Temple's bound with a proved gap for an eight-site piece of the triangular lattice in the Hubbard model

The sites, with one orbital each, lie on a triangular grid:

   1
 2   3   4   5
       6   7
         8

The 12 nearest-neighbour bonds are 1–2–3–4–5, 6–7–8, 1–3, 3–6, 4–6, 4–7, 5–7 and 6–8. The Hamiltonian is H = −t Σ hᵢⱼ + U Σ nᵢ↑nᵢ↓, where hᵢⱼ = Σσ (c†ᵢσ cⱼσ + h.c.) hops along a bond. Here t = 1 and U = 1, so energies are in units of t.

With seven electrons and total spin 3/2, this finite lattice model has 1,344 multiplets, with energies E₀ ≤ E₁ ≤ …. We bound E₀ from both sides, using only products of the Hamiltonian with vectors.

Bounds are rounded outwards: lower ones (including Temple's ρ) down, and upper ones (the mean energies) up. Differences and percentages come from the printed numbers.

Temple's inequality says that a state with mean energy m and variance σ² gives E₀ ≥ m − σ²/(ρ − m), provided that m < ρ ≤ E₁. It follows from ⟨(H − E₀)(H − ρ)⟩ ≥ 0. A Ritz value for E₁ is an upper bound, so it can't serve as ρ. But the repulsion is positive, so no level Eⱼ falls as U grows, and at U = 0 all are known. The one-electron levels are −3.338, −1.885, −0.618, 0, 1, 1.378, 1.618 and 1.845. Listing their occupations from the lowest up, the free quartets begin:

level | occupations | energy
E₀ | 22111 | −10.064
E₁ | 221101 | −9.686
E₂ | 2211001 | −9.446
E₃ | 22110001 | −9.219
E₄ | 21211 | −8.797
E₅ | 221011 | −8.686
E₆ | 2210101 | −8.446

The free E₁ gives ρ = −9.687, but at U = 1 the best trial state has m = −8.8809574, which is above it. So start from E₆ ≥ −8.447 and raise U in steps, with the start and the steps planned from the numerical low spectrum up to the final U. Eⱼ ≥ x means that at most j levels lie below x, so finding i of them in a window under x leaves at most j − i below the window, there and at all larger U. Residuals verify each value to 10⁻⁴ (0.04 s in all, without the planning).

U | known | eigenvalues found below that | conclusion
0.15 | E₆ ≥ −8.447 | −8.5025 | E₅ ≥ −8.503
0.25 | E₅ ≥ −8.503 | −8.5282 | E₄ ≥ −8.529
0.55 | E₄ ≥ −8.529 | −8.5507 | E₃ ≥ −8.551
0.8 | E₃ ≥ −8.551 | −8.5695 | E₂ ≥ −8.570
1 | E₂ ≥ −8.570 | −8.5893 | E₁ ≥ −8.590

So ρ = −8.590 is valid at U = 1, whereas such a chain from E₄ or E₅ is estimated to end near −8.90 or −8.85. The trial states are Lanczos vectors grown from the free ground quartet, which has Σ⟨nᵢ↑nᵢ↓⟩ = 2×0.286 + 0.179 + 2×0.115 + 2×0.076 + 0.134 = 1.267, and so m ≈ −10.064 + 1×1.267. The tridiagonal matrix begins with −8.80, −2.52, −2.51, −1.14, 2.12 on its diagonal and 0.63, 2.75, 3.06, 4.14 beside it. Lehmann's bound is Temple's for the vector of the same Krylov space that makes it highest. Widths are shares of the 0.0840 that m gains in all.

Lanczos steps | m ≥ E₀ | σ² | ρ − m | Temple | width | Lehmann | width
0 | −8.797 | 0.395 | 0.207 | −10.71 | 2277% | −10.71 | 2277%
1 | −8.860 | 0.0739 | 0.270 | −9.14 | 333% | −9.10 | 286%
2 | −8.874 | 0.0256 | 0.284 | −8.965 | 108% | −8.938 | 76%
3 | −8.878 | 0.0124 | 0.288 | −8.922 | 52% | −8.904 | 31%
4 | −8.8801 | 0.00419 | 0.2901 | −8.895 | 18% | −8.8890 | 11%
6 | −8.88088 | 0.000332 | 0.29088 | −8.8821 | 1.5% | −8.88169 | 0.96%
8 | −8.880947 | 0.000047 | 0.290947 | −8.88111 | 0.19% | −8.881041 | 0.11%
10 | −8.8809574 | 0.0000081 | 0.2909574 | −8.880986 | 0.034% | −8.880974 | 0.020%

Taking E₀ ≈ −8.8809574, after one step the upper bound is off by 0.021 and Temple's by 0.26. The inequality allows the admixed states to sit at ρ, 0.291 above E₀, while their typical excitation energy σ²/(m − E₀) is 0.0739/0.021 ≈ 3.5. Temple's last bound is −8.880986, and Lehmann's best gives −8.880974 ≤ E₀ ≤ −8.8809574. This quartet is nondegenerate, with the next at least 0.2909574 higher.